An electron in a layer with a Coulomb-like wall potential and a magnetic field: hypervirial bounds

In effective atomic units, H = −½ d²/dz² − 0.5/z + 0.03125(z − 1)² acts in the 1D continuum region 0 < z < 4, with ψ = 0 on both walls. A magnetic field B = 0.25 lies in the plane of the walls, and the momentum along them centres its parabola at z = 1. Use moments of the density to locate E, the second level, and its force on the wall at z = R = 4, meaning −∂E/∂R at fixed potential.

Bounds, including intermediate ones, are rounded outwards (lower ones down, upper ones up). Gaps come from the printed numbers.

With z = 4x and e = 32E, u = ψ obeys −u″ + Qu = eu, where Q = −4/x + 1 − 8x + 16x². Let ∫u² dx = 1 and w = u′(1)². For g(0) = 0, the commutator with g∂ + ∂g gives ⟨Dg⟩ = g(1)w, where Dg = ½g‴ + 2(e − Q)g′ − Q′g. So
  g = x: w = 2e + 4⟨1/x⟩ − 2 + 24⟨x⟩ − 64⟨x²⟩
  g = x²: w = 4e⟨x⟩ + 12 − 4⟨x⟩ + 40⟨x²⟩ − 96⟨x³⟩
  g = x³: w = 6e⟨x²⟩ + 3 + 20⟨x⟩ − 6⟨x²⟩ + 56⟨x³⟩ − 128⟨x⁴⟩
  g = x⁴: w = 8e⟨x³⟩ + 12⟨x⟩ + 28⟨x²⟩ − 8⟨x³⟩ + 72⟨x⁴⟩ − 160⟨x⁵⟩
  g = x⁵: w = 10e⟨x⁴⟩ + 30⟨x²⟩ + 36⟨x³⟩ − 10⟨x⁴⟩ + 88⟨x⁵⟩ − 192⟨x⁶⟩
  g = x⁶: w = 12e⟨x⁵⟩ + 60⟨x³⟩ + 44⟨x⁴⟩ − 12⟨x⁵⟩ + 104⟨x⁶⟩ − 224⟨x⁷⟩
  g = x⁷: w = 14e⟨x⁶⟩ + 105⟨x⁴⟩ + 52⟨x⁵⟩ − 14⟨x⁶⟩ + 120⟨x⁷⟩ − 256⟨x⁸⟩
  g = x⁸: w = 16e⟨x⁷⟩ + 168⟨x⁵⟩ + 60⟨x⁶⟩ − 16⟨x⁷⟩ + 136⟨x⁸⟩ − 288⟨x⁹⟩
If Dg > 0 inside and g(1) ≤ 0, the two sides have opposite signs, so no level has that e. Dg is linear in e, so checking two energies excludes all between. The windows below are placed knowing the levels, from local-energy bounds.

g = −10x² + 51x³ − 90x⁴ + 67x⁵ − 18x⁶ has g(1) = 0 and
  x·Dg = e(−40x² + 306x³ − 720x⁴ + 670x⁵ − 216x⁶) + 33x − 20x² − 1216x³ + 5868x⁴ − 14470x⁵ + 20512x⁶ − 14736x⁷ + 4032x⁸.
At e = 7 that is 33x − 300x² + 926x³ + 828x⁴ − 9780x⁵ + 19000x⁶ − 14736x⁷ + 4032x⁸, which stays above 0.42x on 0 < x < 1, coming closest near x = 0.58.
At e = 13 that is 33x − 540x² + 2762x³ − 3492x⁴ − 5760x⁵ + 17704x⁶ − 14736x⁷ + 4032x⁸, which stays above 0.57x on 0 < x < 1, coming closest near x = 0.14.
This excludes 7 ≤ e ≤ 13.

g = x − 12x² − 16x³ + 319x⁴ − 905x⁵ + 1119x⁶ − 655x⁷ + 149x⁸ has g(1) = 0 and
  x·Dg = e(2x − 48x² − 96x³ + 2552x⁴ − 9050x⁵ + 13428x⁶ − 9170x⁷ + 2384x⁸) + 4 − 194x + 3580x² − 18666x³ + 32264x⁴ + 14527x⁵ − 153136x⁶ + 308246x⁷ − 331640x⁸ + 187944x⁹ − 42912x¹⁰.
At e = 14 that is 4 − 166x + 2908x² − 20010x³ + 67992x⁴ − 112173x⁵ + 34856x⁶ + 179866x⁷ − 298264x⁸ + 187944x⁹ − 42912x¹⁰, which stays above 0.53 on 0 < x < 1, coming closest near x = 0.46.
At e = 23 that is 4 − 148x + 2476x² − 20874x³ + 90960x⁴ − 193623x⁵ + 155708x⁶ + 97336x⁷ − 276808x⁸ + 187944x⁹ − 42912x¹⁰, which stays above 0.27 on 0 < x < 1, coming closest near x = 0.15.
This excludes 14 ≤ e ≤ 23.

Local-energy bounds show that the second level is the only one between e = 23 and 53, with the next Δ ≈ 48.0 higher. For each degree of g, linear programs extend chains of excluded windows inwards from those two values until the steps become small, each aimed part of the way to the known level and checked exactly. On what is left, any g with g(1) = 1 puts w between the extremes of Dg.
degree | new windows | e ≥ | e ≤ | gap/Δ | w ≥ | w ≤ | seconds
4 | 0 | 23 | 53 | 0.63 | – | – | 0.05
6 | 0 | 23 | 53 | 0.63 | – | – | 0.07
8 | 4 | 25 | 53 | 0.58 | – | – | 0.2
10 | 11 | 27.6 | 36.2 | 0.18 | 57 | 76 | 0.4
12 | 14 | 28.6 | 31.0 | 0.050 | 59.2 | 64.4 | 0.7
14 | 11 | 28.6 | 30.0 | 0.029 | 59.3 | 62.2 | 0.7
16 | 13 | 28.72 | 29.47 | 0.016 | 59.4 | 61.1 | 0.9
The best of these give 0.897 ≤ E ≤ 0.921, and the force w/(2R³) = w/128 lies between 0.464 and 0.478.

The eigenfunction has e ≈ 28.86, ⟨1/x⟩ ≈ 3.266, ⟨x⟩ ≈ 0.5138 and ⟨x²⟩ ≈ 0.3340 (uncertified), so the first relation reads w ≈ 57.72 + 13.06 − 2.00 + 12.33 − 21.38 ≈ 59.7.